Stability against breakup of charges (−1, +4, −1, −2) of masses (10, 1.5, 1, 1)

Four point charges move in continuous three-dimensional space, with H = Σ pᵢ²/2mᵢ + Σᵢ<ⱼ qᵢqⱼ/rᵢⱼ and ħ = 1. Particles 1 to 4 have charges −1, +4, −1, −2 and masses 10, 1.5, 1, 1. E is the bottom of the spectrum, at zero total momentum. Labels such as 12 name groups of particles. Is there a bound state, and by how much?

All bounds are rounded outwards (lower ones down, upper ones up). Percentages come from the printed numbers and, except the first trial function's, are rounded down.

By the HVZ theorem the continuum starts at the lowest breakup into two fragments. A trial energy proves binding only against lower bounds on those. A fragment with no attraction counts as 0, and a pair with attraction −g/r and ν = 1/mᵢ + 1/mⱼ has −g²/(2ν). Triples are bounded below by a verified local energy (Barta) or by their pairs. Upper bounds come from Gaussians or from their own breakups. Rounded outwards:
12: g = 4, ν = 23/30, energy [−10.4348, −10.4347]
23: g = 4, ν = 5/3, energy −4.8
24: g = 8, ν = 5/3, energy −19.2
123: [−14.0713, −14.0468], at least 34% below its pair 12
124: [−24.8632, −24.8192], at least 29% below its pair 24
234: [−20.8509, −20.8151], at least 8.4% below its pair 24

The breakups are:
fragments | their charges | energy
124 + 3 | +1, −1 | [−24.8632, −24.8192]
234 + 1 | +1, −1 | [−20.8509, −20.8151]
13 + 24 | −2, +2 | −19.2
123 + 4 | +2, −2 | [−14.0713, −14.0468]
12 + 34 | +3, −3 | [−10.4348, −10.4347]
14 + 23 | −3, +3 | −4.8
134 + 2 | −4, +4 | 0
The lowest is 124 + 3. If the lowest breakup has oppositely charged fragments, their 1/r tail binds them. Here every breakup is of that type. So the system is bound whatever a trial function gives.

A first trial function is exp(−Σ aᵢⱼrᵢⱼ²), with a₁₂ = 5.1, a₂₃ = 0.12, a₂₄ = 5.5 and the rest zero. Its kinetic energy is (3/2)Σaν ≈ (3/2)(5.1 × 23/30 + 0.12 × 5/3 + 5.5 × 5/3) ≈ 19.92. Each ⟨1/r⟩ is √(8/(πΩ)), where Ω is the pair's resistance in a network of conductances aᵢⱼ: Ω₁₂ = 0.1961, Ω₁₃ = 8.529, Ω₁₄ = 0.3779, Ω₂₃ = 8.333, Ω₂₄ = 0.1818, Ω₃₄ = 8.515. The potential energy is −4 × 3.604 + 0.5464 + 2 × 2.596 − 4 × 0.5528 − 8 × 3.743 + 2 × 0.5469 ≈ −39.74. The total, about −19.82, is 20% short of −24.8632.

Sums of such Gaussians, with every aᵢⱼ locally optimized as a random search adds terms, under a growing cap on their widths, give in ball arithmetic the upper bounds U. Margins are relative, and rounded down.
Gaussians | U | margin below −24.8632 | below −24.8192 (no proof) | seconds
1 | −20.85 | −16.2% | −16.0% | 0.03
3 | −24.29 | −2.31% | −2.14% | 0.1
8 | −25.07 | 0.831% | 1.01% | 0.4
20 | −25.3184 | 1.83% | 2.01% | 1.4
60 | −25.3808 | 2.08% | 2.26% | 4.0
200 | −25.3864 | 2.10% | 2.28% | 16

U first passes −24.8632 with eight Gaussians. The system is bound, by at least 0.523. A separate splitting of H into triples gives E ≥ −25.694, so the binding energy is at most 0.875.

In the last trial state (⟨1/r⟩ is rounded so as to raise the energy, and ⟨r⟩ is uncertified):
pairs | qᵢqⱼ | ⟨1/r⟩ | ⟨r⟩ | ⟨r⟩ of the pair alone
12 | −4 | 4.9366 | 0.308 | 0.288
13 | +1 | 1.0987 | 1.37 | –
14 | +2 | 3.1098 | 0.426 | –
23 | −4 | 1.1467 | 1.37 | 0.625
24 | −8 | 4.4784 | 0.339 | 0.313
34 | +2 | 1.0353 | 1.41 | –